How low can the lattice energy of rigid-ion Gd₂O₃ be, over all crystal structures?

Ions are modelled as classical hard spheres with central point charges: Gd³⁺ of radius 1 Å and O²⁻ of radius 1.4 Å. Two ions that don't overlap have the energy Z_i Z_j/r, with r in Å, so the unit is e²/(4πε₀ Å), about 14.4 eV. The radii only define a model, which needn't reproduce a real compound. Bound E₀, the infimum of the Ewald energy per formula unit over all periodic arrangements with the composition Gd₂O₃, at any density and with any cell.

Bounds are rounded outwards (lower ones down, upper ones up). Gaps and the bounds on M come from the printed energy bounds.

Onsager spreads each charge over its ion's surface. By Newton's theorem no pair energy changes, and the total with the self-energies Z²/(2R) is a nonnegative field energy. So E₀ ≥ −(18/1 + 12/1.4)/2 ≈ −(18 + 8.5714)/2 ≥ −13.29. Shells of like sign may overlap, since that only lowers their repulsion. So the cations' shells can grow by δ if the anions' shrink by δ. The best δ solves 18/(1 + δ)² = 12/(1.4 − δ)², and δ = 0.32 gives E₀ ≥ −(18/1.32 + 12/1.08)/2 ≈ −(13.6364 + 11.1111)/2 ≥ −12.38.

The contact distances are Gd–Gd 2, Gd–O 2.4, O–O 2.8, and the radius ratio is 0.71. Each structure type (or its antitype) below has its free parameters tuned within a range and is shrunk until ions touch. Only the nearest shells are listed.
type | O around Gd | touching, to 0.5% | volume (Å³) | E, at most
corundum (c/a = 2.62) | 6 at 2.40, 3 at 4.04 | Gd–O | 84.8 | −10.427
La₂O₃ (c/a = 1.35) | 4 at 2.40, 3 at 2.55 | Gd–O | 73.3 | −10.274
The first is R-3c (hexagonal axes) with a = 6.078 and c/a = 2.618, Gd at (0, 0, 0.354), O at (0.286, 0, 1/4).
The corundum type lies 1.953 above the better smearing bound. No shells overlap in it, so all of that is field energy.

More generally, replace each pair energy by a smooth h_ij(r) that is no larger beyond contact. If the matrix of Fourier transforms ĥ_ij(k) is positive semidefinite, the sum of h over all pairs and self-pairs is a sum of squares over k, so E₀ ≥ −[2h_GdGd(0) + 3h_OO(0)]/2. A semidefinite program takes h_ij as a Gaussian-smoothed pair energy plus a polynomial in r² times a Gaussian, and interval arithmetic verifies it. Its dual is the relaxed optimum, a set of neighbour shells (uncertified, and counted only above 0.02 neighbours) that no crystal need have. Gaps are relative to the best lattice energy found.
method | O touching Gd | h_GdGd(0), h_OO(0) | lower bound | gap | seconds (per Gaussian width)
ionic radii | – | 9.000, 2.857 | −13.29 | 27% | –
shifted radii | – | 6.818, 3.704 | −12.38 | 19% | –
degree 3 | 9.88 | 6.362, 3.247 | −11.233 | 7.7% | 0.3
degree 7 | 9.17 | 6.1721, 3.2621 | −11.066 | 6.1% | 0.5
degree 15 | 9.07 | 6.148, 3.268 | −11.050 | 6.0% | 0.97
degree 23 | 9.07 | 6.147, 3.268 | −11.049 | 6.0% | 1.6
So −11.049 ≤ E₀ ≤ −10.427.

nearest shells | relaxed optimum | corundum type
Gd around Gd | 11.2 at 3.39, 9.11 at 4.78 | 1 at 3.31, 3 at 3.57
O around Gd | 9.07 at 2.40, 25.4 at 4.58 | 6 at 2.40, 3 at 4.04
O around O | 9.48 at 2.84, 17.4 at 4.35 | 2 at 3.01, 2 at 3.21
Without the hard cores between like charges, the gap grows by less than a hundredth of itself.

Write E = −6M/2.4, so that M is the Madelung constant at the contact distance. The corundum type has M ≥ 4.170, and no arrangement of these ions has M > 4.420.